Three electrons on a sphere

Three electrons move on a continuous sphere of radius R = 5 bohr. In units of R and ħ²/mR², and with angular momenta l, H = Σ½lᵢ² + ΣV over three pairs, with V = 5/r along the chord r. E is the lowest level of symmetry ⁴S°.

Bounds are rounded outwards (lower ones down, upper ones up); a tiny safety margin can shift even round values. Gaps come from the printed numbers.

Shells l = 0, 1, 2, 3, … have energies 0, 1, 3, 6, … This symmetry first occurs in the configuration p³, and has 1, 1, 1, 1, 1, 1, 1, … multiplets at kinetic energies 3, 7, 12, 13, 18, 19, 21, … So r ≤ 2 gives E ≥ 3 + 3 × 2.5 = 10.5.

In Legendre polynomials 1/r = ΣPₖ and r = 4/3 − (4/5)P₁ − (4/21)P₂ − … By exchange symmetry and angular momentum J, that state and the first of some other symmetries have these numbers of pairs.
pair | J | ⟨1/r⟩ = ⟨P₀⟩ + ⟨P₁⟩ + … | ⟨r⟩ | ⁴S° | ²D° | ²Sᵉ | ⁴Pᵉ
sp, antisymmetric | 1 | 1 − 1/3 = 2/3 | 8/5 | 0 | 0 | 3/2 | 2
sp, symmetric | 1 | 1 + 1/3 = 4/3 | 16/15 | 0 | 0 | 1/2 | 0
p², antisymmetric | 1 | 1 + 0 − 1/5 = 4/5 | 48/35 | 3 | 3/2 | 0 | 1
p², symmetric | 0 | 1 + 0 + 2/5 = 7/5 | 44/35 | 0 | 0 | 1 | 0
p², symmetric | 2 | 1 + 0 + 1/25 = 26/25 | 232/175 | 0 | 3/2 | 0 | 0
For ⁴S°, first order is 3 + 5 × (2.4000), so E ≤ 15.001. Bazley's V ≥ Π(ΠV⁻¹Π)⁻¹Π, with Π projecting on this configuration, puts 1/⟨r⟩ for ⟨1/r⟩, giving 3 + 5 × (2.1875) ≈ 13.938, but the untouched levels start at 7, so only that much is proved.

Projecting V + c on all products under a kinetic cut leaves the others above cut − 3c. For example 1/(V + 10.2) ≈ 0.0691 − 0.0155P₁ − 0.00996P₂ − 0.00695P₃ − … Against Rayleigh–Ritz there, relative to the Coulomb shift 11.1:
cut | multiplets | c | lower | upper | gap | time
13 | 3 | 0 | 13.000 | 14.179 | 11% | 60 ms
26 | 7 | 3.9 | 14.1332 | 14.1401 | 0.062% | 0.24 s
45 | 16 | 10.2 | 14.1362 | 14.1380 | 0.016% | 0.52 s
At the last cut c = 0 would give 14.1351. Altogether 14.1362 ≤ E ≤ 14.1380. In the trial state's main configurations, the projected (and trial) state has weight 0.881 (0.880) in p³, 0.109 (0.109) in pd², 0.007 (0.007) in d²f and 0.002 (0.002) in pf², and its pairs average P₁ ≈ −0.156 (−0.156), P₂ ≈ −0.208 (−0.209) and P₃ ≈ 0.067 (0.067).

The same method encloses those other symmetries' lowest levels.
symmetry | first in | first order | lowest level | against E
²D° | p³ | 3 + 5 × (1.2000 + 1.5600) ≈ 16.800 | [13.5706, 13.5726] | 0.5636 to 0.5674 below
²Sᵉ | sp² | 2 + 5 × (1.0000 + 0.6667 + 1.4000) ≈ 17.334 | [14.106, 14.134] | 0.0022 to 0.0320 below
⁴Pᵉ | sp² | 2 + 5 × (1.3333 + 0.8000) ≈ 12.667 | [12.1577, 12.1588] | 1.9774 to 1.9803 below